Ground-state positivity for a multi-spin Ising model in a transverse field on a graph of six sites and seven bonds

Each site has a spin ½ with Pauli matrices X, Y, Z, and a string is a product of these. Without a trial state, bound ⟨O⟩ from below in every ground state, for
  (a) H = −Z₁Z₂Z₃ − 3Z₂Z₃Z₄Z₅ − 5X₁ − 3X₂ − 3X₃ − 2X₄ − 5X₅ − 3X₆
    O = X₅
  (b) H = −3Z₁Z₂Z₃ − Z₂Z₃Z₄Z₅ − 5X₁ − 5X₂ − 5X₃ − 5X₄ − 4X₅ − 4X₆
    O = X₂
  (c) H = Z₁Z₂Z₃ − 2Z₂Z₃Z₄Z₅ − X₁ − X₂ − 3X₃ − 3X₄ − 3X₅ − 3X₆
    O = X₃
  (d) H = −Z₁Z₂Z₃ − Z₂Z₃Z₄Z₅ − X₁ − X₂ − X₃ − X₄ − X₅ − X₆
    O = Z₂Z₃Z₄Z₅

Lower bounds are rounded down. Percentages come from the rounded numbers as printed.

(a) No operator A can lower a ground state's energy E₀, so ⟨A†[H, A]⟩ = ⟨A†(H − E₀)A⟩ ≥ 0. Write Re for the Hermitian part. Squares have nonnegative means in any state. Take
  A₁ = 6Y₅ + 7iZ₅
    [H, A₁] = 36iZ₂Z₃Z₄X₅ − 60iZ₅ − 70Y₅
    Re(A₁†[H, A₁]) = −840 + 216Z₂Z₃Z₄Z₅ + 850X₅
  A₂ = 3X₅ − 5Z₂Z₃Z₄Z₅ + 6iZ₂Z₃Z₄Y₅
    A₂†A₂ = 70 − 36Z₂Z₃Z₄Z₅ − 60X₅
Let W = Re(A₁†[H, A₁]) + 6A₂†A₂, and compare it with O term by term:
operator | coefficient in W | in 490·O
X₅ | 850 + 6·(−60) = 490 | 490
Z₂Z₃Z₄Z₅ | 216 + 6·(−36) = 0 | 0
1 | −840 + 6·70 = −420 | 0
So 490·O = W + 420. As ⟨W⟩ ≥ 0, ⟨O⟩ ≥ 6/7 ≥ 0.8571.

Numerically (uncertified) the mean is 0.974, of which the bound proves 88%.

(b) Take
  A₁ = 5Z₂ − 4iY₂
    [H, A₁] = 24Z₁X₂Z₃ + 8X₂Z₃Z₄Z₅ + 50iY₂ − 40Z₂
    Re(A₁†[H, A₁]) = −400 + 96Z₁Z₂Z₃ + 32Z₂Z₃Z₄Z₅ + 410X₂
  A₂ = 3 − 4Z₁Z₂Z₃ − Z₂Z₃Z₄Z₅ + 4iZ₁Y₂Z₃ − iY₂Z₃Z₄Z₅
    A₂†A₂ = 43 − 24Z₁Z₂Z₃ − 6Z₂Z₃Z₄Z₅ − 30X₂
Let W = Re(A₁†[H, A₁]) + 4A₂†A₂:
operator | in W | in 290·O
X₂ | 410 + 4·(−30) = 290 | 290
Z₁Z₂Z₃ | 96 + 4·(−24) = 0 | 0
Z₂Z₃Z₄Z₅ | 32 + 4·(−6) = 8 | 0
1 | −400 + 4·43 = −228 | 0
So 290·O = W + 228 − 8Z₂Z₃Z₄Z₅. As ⟨W⟩ ≥ 0 and no string's mean exceeds 1 in size, ⟨O⟩ ≥ (228 − 8)/290 = 22/29 ≥ 0.7586.

Numerically the mean is 0.979, of which the bound proves 77%.

(c) Take
  A₁ = 4Z₃ − 3iY₃
    [H, A₁] = −6Z₁Z₂X₃ + 12Z₂X₃Z₄Z₅ + 24iY₃ − 18Z₃
    Re(A₁†[H, A₁]) = −144 − 18Z₁Z₂Z₃ + 36Z₂Z₃Z₄Z₅ + 150X₃
  A₂ = 9Z₃ − 6iY₃ + 2Z₁Z₂ − 4Z₂Z₄Z₅
    A₂†A₂ = 137 − 108X₃ + 36Z₁Z₂Z₃ − 72Z₂Z₃Z₄Z₅ − 16Z₁Z₄Z₅
Let W = 2Re(A₁†[H, A₁]) + A₂†A₂:
operator | in W | in 192·O
X₃ | 2·150 − 108 = 192 | 192
Z₁Z₂Z₃ | 2·(−18) + 36 = 0 | 0
Z₂Z₃Z₄Z₅ | 2·36 − 72 = 0 | 0
Z₁Z₄Z₅ | −16 | 0
1 | 2·(−144) + 137 = −151 | 0
So 192·O = W + 151 + 16Z₁Z₄Z₅. Thus ⟨O⟩ ≥ (151 − 16)/192 = 45/64 ≥ 0.7031.

Numerically the mean is 0.961, of which the bound proves 73%.

(d) A commutator with H has mean 0 in any eigenstate. Take
  A₁ = 4Y₄ − iZ₂Z₃X₄Z₅ + 4iZ₄
    [H, A₁] = 8iZ₂Z₃X₄Z₅ − 10Y₄ + 2Y₂Z₃X₄Z₅ + 2Z₂Y₃X₄Z₅ − 8iZ₄ + 2Z₂Z₃X₄Y₅
    Re(A₁†[H, A₁]) = −80 + 42Z₂Z₃Z₄Z₅ + 2X₂ + 2X₃ + 72X₄ + 2X₅ + 8Y₂Z₃Y₄Z₅ + 8Z₂Y₃Y₄Z₅ + 8Z₂Z₃Y₄Y₅
  A₂ = X₄Y₅ + iZ₅
    [H, A₂] = −2Y₅ − 2iX₄Z₅
    Re(A₂†[H, A₂]) = −4X₄ + 4X₅
  A₃ = 4 − 4X₅ − iZ₂Z₃Z₄Y₅
    A₃†A₃ = 33 − 32X₅ − 8Z₂Z₃Z₄Z₅
  i[H, Z₂Z₃Y₄Z₅]/2 = −X₄ − Y₂Z₃Y₄Z₅ − Z₂Y₃Y₄Z₅ + Z₂Z₃Z₄Z₅ − Z₂Z₃Y₄Y₅, whose mean is 0
Let W = 28Re(A₁†[H, A₁]) + 448Re(A₂†[H, A₂]) + 55A₃†A₃ + 224(i[H, Z₂Z₃Y₄Z₅]/2):
operator | in W | in 960·O
Z₂Z₃Z₄Z₅ | 28·42 + 55·(−8) + 224 = 960 | 960
X₂ | 28·2 = 56 | 0
X₃ | 28·2 = 56 | 0
X₄ | 28·72 + 448·(−4) + 224·(−1) = 0 | 0
X₅ | 28·2 + 448·4 + 55·(−32) = 88 | 0
Y₂Z₃Y₄Z₅ | 28·8 + 224·(−1) = 0 | 0
Z₂Y₃Y₄Z₅ | 28·8 + 224·(−1) = 0 | 0
Z₂Z₃Y₄Y₅ | 28·8 + 224·(−1) = 0 | 0
1 | 28·(−80) + 55·33 = −425 | 0
So 960·O = W + 425 − 56X₂ − 56X₃ − 88X₅. Thus ⟨O⟩ ≥ (425 − 56 − 56 − 88)/960 = 15/64 ≥ 0.2343.

Numerically the mean is 0.256, of which the bound proves 92%.